Low levels of the Deutsch potential in six dimensions, bounded by tangent power laws

In the continuum in six dimensions, H = −½∇² + V(r) in atomic units, with V(r) = −(1 − e^(−0.25r))/r. A level (n,ℓ) has n radial nodes and angular momentum ℓ. Bound (0,0), (0,1), (1,0), (0,2), (0,3), (2,0), (1,2), (0,4) and (1,3), with errors relative to each level's binding energy.

Bounds are rounded outwards (lower ones down, upper ones up). Errors and gaps come from the printed numbers.

Here V′ = 1/r² − 0.25(4 + r)e^(−0.25r)/r² is positive, and V″ = 0.0625(32 + 8r + r²)e^(−0.25r)/r³ − 2/r³. If V is a convex function of h(r), each tangent c + a h lies below V and bounds every level from below, by min–max. Concavity gives upper bounds. Any contact radius t is valid. The tables round the best t, and give the tangent's a and c, the level in the potential a h, and the bound that results. Errors are measured from the middle of the node count's intervals, in the last table.

For h = −1/r, rV″ + 2V′ = 0.0625e^(−0.25r) is positive, so V is convex in h. Then a = 1 − 0.25(4 + t)e^(−0.25t) and c = −0.25e^(−0.25t). The Coulomb levels give E ≥ c − 0.5a²/N², with N = n + ℓ + 2.5. This is best where t³V′ = t − 0.25t(4 + t)e^(−0.25t) equals N².
level | N | t | a | c | level of a h | lower | error
(0,0) | 2.5 | 9.3 | 0.6749 | −0.02445 | −0.03644 | −0.0609 | 8.3%
(0,1) | 3.5 | 14.1 | 0.8667 | −0.00736 | −0.03066 | −0.0381 | 4.9%
(1,0) | 3.5 | 14.1 | 0.8667 | −0.00736 | −0.03066 | −0.0381 | 18%
(0,2) | 4.5 | 21 | 0.967203 | −0.0013119 | −0.0230983 | −0.02442 | 2.0%
(0,3) | 5.5 | 30 | 0.995299 | −0.0001383 | −0.0163739 | −0.016513 | 0.50%
(2,0) | 4.5 | 21 | 0.9672 | −0.00131 | −0.02310 | −0.0245 | 19%
(1,2) | 5.5 | 30 | 0.99530 | −0.000138 | −0.016374 | −0.01652 | 2.8%
(0,4) | 6.5 | 42 | 0.99968333 | −0.00000688 | −0.01182683 | −0.0118338 | 0.081%
(1,3) | 6.5 | 42 | 0.999683 | −0.0000069 | −0.0118268 | −0.011834 | 0.67%

For h = r², rV″ − V′ = (3/r² + 0.75/r + 0.0625)e^(−0.25r) − 3/r² is negative, so V is concave in h. Then a = 0.5/t³ − 0.125(4 + t)e^(−0.25t)/t³ and c = (1.5/t + 0.125)e^(−0.25t) − 1.5/t. The oscillator gives E ≤ c + M√(0.5a), with M = 4n + 2ℓ + 6. This is best where t³V′ = t − 0.25t(4 + t)e^(−0.25t) equals 0.25M².
level | M | t | a | c | level of a h | upper | error
(0,0) | 6 | 11.5 | 0.0002569 | −0.11602 | 0.06800 | −0.0480 | 15%
(0,1) | 8 | 17.2 | 0.00009120 | −0.08433 | 0.05402 | −0.0303 | 17%
(1,0) | 10 | 25 | 0.00003155 | −0.05964 | 0.03972 | −0.0199 | 38%
(0,2) | 10 | 25 | 0.00003155 | −0.05964 | 0.03972 | −0.0199 | 17%
(0,3) | 12 | 36 | 0.00001070 | −0.04165 | 0.02776 | −0.0138 | 16%
(2,0) | 14 | 49 | 4.250×10⁻⁶ | −0.03061 | 0.02041 | −0.0102 | 51%
(1,2) | 14 | 49 | 4.250×10⁻⁶ | −0.03061 | 0.02041 | −0.0102 | 37%
(0,4) | 14 | 49 | 4.250×10⁻⁶ | −0.03061 | 0.02041 | −0.0102 | 14%
(1,3) | 16 | 64 | 1.907×10⁻⁶ | −0.02344 | 0.01562 | −0.0078 | 34%

For h = r, V″ = 0.0625(32 + 8r + r²)e^(−0.25r)/r³ − 2/r³ is negative, so V is concave in h. Then a = 1/t² − 0.25(4 + t)e^(−0.25t)/t² and c = (2/t + 0.25)e^(−0.25t) − 2/t. By scaling, E ≤ c + 0.5ε(2a)^(2/3), where ε is a node-count bound for −∇² + r.
level | ε | t | a | c | level of a h | upper | error
(0,0) | 3.8176 | 10.9 | 0.0063618 | −0.15507 | 0.10403 | −0.0510 | 9.3%
(0,1) | 4.6582 | 16.4 | 0.003404 | −0.11579 | 0.08366 | −0.0321 | 12%
(1,0) | 5.263 | 22 | 0.0020112 | −0.08952 | 0.06656 | −0.0229 | 29%
(0,2) | 5.4291 | 24 | 0.001706 | −0.08251 | 0.06152 | −0.0209 | 13%
(0,3) | 6.1487 | 34 | 0.0008634 | −0.05876 | 0.04425 | −0.0145 | 12%
(2,0) | 6.5416 | 41 | 0.00059465 | −0.04877 | 0.03672 | −0.0120 | 42%
(1,2) | 6.6697 | 44 | 0.0005164 | −0.04545 | 0.03407 | −0.0113 | 30%
(0,4) | 6.8285 | 47 | 0.000452648 | −0.0425509 | 0.0319513 | −0.0105 | 11%
(1,3) | 7.3215 | 58 | 0.000297263 | −0.0344826 | 0.0258832 | −0.0085 | 28%

A validated node count gives the true levels. They are shown with the gap between the best bounds above, the uncertified mean radius, and the local power 1 + rV″/V′ there:
level | E between | envelope gap | ⟨r⟩ | power
(0,0) | −0.05624 and −0.05623 | 18% | 11.2 | −0.38
(0,1) | −0.03631 and −0.03630 | 17% | 16.6 | −0.70
(1,0) | −0.03225 and −0.03224 | 47% | 21.2 | −0.86
(0,2) | −0.023949 and −0.023948 | 15% | 23.8 | −0.91
(0,3) | −0.0164316 and −0.0164315 | 12% | 33.4 | −0.98
(2,0) | −0.02062 and −0.02061 | 61% | 34.3 | −0.99
(1,2) | −0.016068 and −0.016067 | 32% | 39.0 | −0.99
(0,4) | −0.01182417 and −0.01182416 | 11% | 45.6 | −1.00
(1,3) | −0.0117551 and −0.0117550 | 28% | 51.6 | −1.00

Of the eight steps between these levels in order of energy, the envelopes prove (0,0) < (0,1).